The quadrupole moment Θ_zz of iodine monochloride from energy bounds alone

Iodine monochloride, ICl, has a bond of 2.35 Å, with z pointing from I to Cl. Ĥ is the Coulomb Hamiltonian of 10 electrons (32 more are frozen) in 8 orbitals: 9σ² 4π⁴ 5π⁴ of Hartree–Fock (RHF) in def2-TZVP (whose core potential replaces a further 28 electrons, not counted in the labels), and the span of their 3 most occupied MP2 natural virtuals. Its rounded integrals define a finite-basis problem, not the continuum one. Energies are in mEh, with totals counted from E(RHF) = −756.165 Eh. The Fock levels are 9σ −527, 4π −507, 5π −389, 10σ 73 and 6π 464. Percentages are uncertified weights of vectors in excitations i → a of the RHF determinant (only the largest are listed).

ψ is the lowest of 326 ¹A₁ states (in C₂v), and A is the quadrupole moment Θ_zz, ½Σq(3z² − r²) over all charges q, about the centre of nuclear charge (in ea₀²). Operators are projected on these states. Enclose ⟨A⟩ in ψ from the concavity of the lowest energy of Ĥ + λA, using a sharp floor under the second level and these trial states, found anew at each λ in fixed orbitals: configuration interaction truncated by excitation rank. Bounds are rounded outwards. Widths are taken from the printed bounds; other table entries, intermediate steps and diagnostics use unrounded values.

As exceptions, the worked example's bounds on ⟨A⟩, its δ, each λ* and ratios quoted in the text come from the printed numbers. The Ritz bound U is rounded up, and Temple's L down.

Shell by shell, RHF gives 62.424 (nuclei and frozen electrons) − 2×9.531 (9σ) − 4×7.737 (4π) − 4×2.416 (5π) ≈ 2.75. A's spectrum lies between A₋ = −34.6 and A₊ = 40. With ψ as a trial state, the lowest ¹A₁ level of Ĥ + λ(A − 2.7) obeys E₀(λ) ≤ E₀(0) + λ(⟨A⟩ − 2.7). So ⟨A⟩ is enclosed by a Ritz bound U ≥ E₀(0) and Temple's L = E − σ²/(β − E) ≤ E₀(±λ), where E and σ are a trial state's mean energy and spread. β is the second level (at λ = 0, 63% 5π² → 10σ²) rounded down, and is proved by an untimed Cholesky factorization after lifting the lowest state. λ is in mEh per ea₀².

CISDT (127 functions) has U = −44.33. At λ = 10, L = −53.203 − 36.446²/(252 + 53.203) ≈ −57.56, so ⟨A⟩ ≥ 2.7 + (−57.56 + 44.33)/10 ≈ 1.3. At λ = −10, L = −61.693 − 51.350²/(338 + 61.693) ≈ −68.3, so ⟨A⟩ ≤ 2.7 + (−44.33 + 68.29)/10 ≈ 5.1.
λ | E | σ | β | L | ⟨A⟩
−50 | −391.48 | 66.3 | −34 | −403.80 | ≤ 9.9
−20 | −105.72 | 41.7 | 286 | −110.17 | ≤ 6.0
−10 | −61.69 | 51.4 | 338 | −68.29 | ≤ 5.1
−5 | −49.69 | 51.5 | 327 | −56.74 | ≤ 5.2
−2 | −45.68 | 50.1 | 317 | −52.60 | ≤ 6.9
0 | −44.33 | 48.5 | 309 | −51.00 | –
2 | −44.04 | 46.6 | 300 | −50.34 | ≥ −0.4
5 | −45.55 | 43.0 | 284 | −51.17 | ≥ 1.3
10 | −53.20 | 36.4 | 252 | −57.56 | ≥ 1.3
20 | −87.33 | 29.3 | 159 | −90.83 | ≥ 0.3
50 | −385.59 | 120 | −365 | −1085.83 | ≥ −18.2

Summed over excited states, the uncertified curvature −E₀″(0) is χ = 2×2.33²/412 (83% 9σ → 10σ) + 2×1.91²/677 (42% 4π² → 10σ²) + 2×8.99²/761 (85% 4π → 6π) + … ≈ 0.259. If the uncertainty δ = U − L(0) = 6.67 and χ stayed constant, ±λ would give a width of 2δ/λ + χλ, which is least, 3.7, at λ* = √(13.34/0.259) ≈ 7.2. Of the actual 3.8, rounding aside, about 70% comes from curvature, 25% from the errors of L and the rest from the error of U.

For each trial space, trying round λ in a range set by λ*, the excitation gap and A's spread, and with the width in units of 0.395, the distance from RHF's 2.750 to the uncertified true 3.145:
trial | dimension | ms each | δ | λ* | best λ tried | lower | upper | width
RHF | 1 | <0.1 | 180 | 37 | 10, −20 | −26 | 22 | 120
CISD | 43 | 0.2 | 9.9 | 8.7 | ±10 | −0.3 | 5.6 | 15
CISDT | 127 | 0.6 | 6.7 | 7.2 | ±10 | 1.3 | 5.1 | 9.6
CISDTQ | 249 | 2 | 0.25 | 1.4 | ±1 | 2.73 | 3.50 | 1.9
CISDTQ5 | 308 | 3 | 0.028 | 0.46 | ±0.5 | 3.02 | 3.27 | 0.63

From CISDT to CISDTQ5, δ shrinks 240-fold and the width 15-fold. The RHF value, 2.74996, is first excluded by CISDTQ5, and that proves that correlation in this space raises ⟨A⟩ by 0.27 to 0.53 ea₀². ⟨A⟩ is positive, as CISDT is the first to prove. Of the uncertified shift, 0.395, changes of occupation (chiefly 9σ −0.046, 4π −0.014, 5π −0.018, 10σ +0.047 and 6π +0.031) supply 0.014. The other 0.381 is off-diagonal, A_pq times the density matrix, with its largest terms from 4π–6π (4×4.76×0.0140 ≈ 0.27), 9σ–10σ (2×4.00×0.0133 ≈ 0.11) and 4π–5π (4×4.47×0.00417 ≈ 0.075).

Varying I–Cl, with new orbitals, CISDTQ5 gives:
I–Cl | RHF value | β − U | δ | λ | lower | upper
2.00 Å | 2.28 | 504 | 0.020 | ±0.5 | 2.37 | 2.53
2.35 Å | 2.75 | 354 | 0.028 | ±0.5 | 3.02 | 3.27
2.70 Å | 2.63 | 204 | 0.053 | ±0.5 | 3.17 | 3.60
3.20 Å | 1.58 | 81 | 0.24 | ±1 | 2.9 | 4.1